A particle in a polyiamond of twelve triangles

▲A ▼B ▲C ▼D ··
▼E ▲F ▼G ▲H ▼I
▲J ▼K ·· ▼L ··

These equilateral triangles of side 1 are joined along their common edges. Bound the lowest eigenvalue λ₁ of the continuum −∇² with hard walls. Where is the particle?

Bounds are rounded outwards (lower ones down, upper ones up), and the tabulated levels μ are rounded down. Gaps come from the printed bounds.

The area is 3√3, so Faber–Krahn gives λ₁ ≥ 3.496. Along the three lattice directions, chord lengths ℓ are at most (3, 3, 3) in G; (3, 3, 2) in C, F and H; (3, 2, 2) in B and E. Each chord costs at least π²/ℓ², |∇ψ|² is 2/3 of the three squared derivatives' sum, and no triangle, listed or not, has a smaller Σ1/ℓ² than the first, so λ₁ ≥ (2π²/3)(1/9 + 1/9 + 1/9) ≥ 2.193.

Crouzeix–Raviart functions are linear on each triangle and match only at edge midpoints. Their lowest level μ obeys μu = 16u − 4s, where s sums u over the other edges of an edge's two triangles. By Collatz–Wielandt, the largest s/u for any positive u on the 12 inner edges bounds μ from below:

edge | u | s | s/u ≤
AB | 21 | 22 + 42 = 64 | 3.048
AE | 22 | 21 + 45 = 66 | 3.000
BC | 42 | 21 + 37 + 72 = 130 | 3.096
CD | 37 | 42 + 72 = 114 | 3.082
CG | 72 | 42 + 37 + 74 + 69 = 222 | 3.084
EF | 45 | 22 + 74 + 43 = 139 | 3.089
FG | 74 | 72 + 45 + 43 + 69 = 229 | 3.095
FK | 43 | 45 + 74 + 14 = 133 | 3.094
GH | 69 | 72 + 74 + 33 + 33 = 212 | 3.073
HI | 33 | 69 + 33 = 102 | 3.091
HL | 33 | 69 + 33 = 102 | 3.091
JK | 14 | 43 | 3.072

So μ ≥ 16 − 4×65/21 = 76/21, from BC. Liu's bound 1/λ₁ ≤ 1/μ + (0.1893h)² allows for what such functions miss on triangles of side h. With h = 1 it gives λ₁ ≥ 3.203. From above, take a continuous piecewise linear ψ with these values on the lattice with h = 1/2, where dots lie on the wall:

     ·   ·   ·   ·   ·
   ·  10  12   7   ·
 ·  10  18  15   ·   ·   ·
   ·  12  15   9   3   ·
     ·   7   ·   3   ·
   ·   2   ·   ·   ·
 ·   ·   ·       ·

With Σψ² = 1463 and Σψψ′ = 2982 over neighbouring pairs, λ₁ ≤ 32(4389 − 2982)/(4389 + 2982) ≤ 6.109. On finer meshes, the same two methods give:

h | edges | μ | lower | upper | gap/upper | time
1/2 | 60 | 4.5619 | 4.382 | 6.104 | 28% | 10 ms
1/4 | 264 | 4.920 | 4.866 | 5.473 | 11% | 20 ms
1/8 | 1104 | 5.0617 | 5.047 | 5.274 | 4.3% | 40 ms
1/16 | 4512 | 5.118 | 5.114 | 5.204 | 1.7% | 0.3 s (also bounding λ₂ to λ₅)

Given λ₂ ≥ 11.1 from the last mesh, Lehmann–Goerisch with 1353 quartic functions narrows this to 5.15846 ≤ λ₁ ≤ 5.15884.

From the largest down, the probabilities in the best trial state, and in brackets those of the Crouzeix–Raviart eigenvector at h = 1 (both uncertified), are G 26.4% (30.0%), F 19.7% (18.3%), C 18.3% (16.2%), E 9.8% (4.8%), B 9.4% (4.2%), A 7.8% (1.7%), H 5.1% (13.5%), K 1.7% (4.0%), D 0.9% (2.7%), L 0.4% (2.1%), I 0.4% (2.1%) and J 0.1% (0.4%).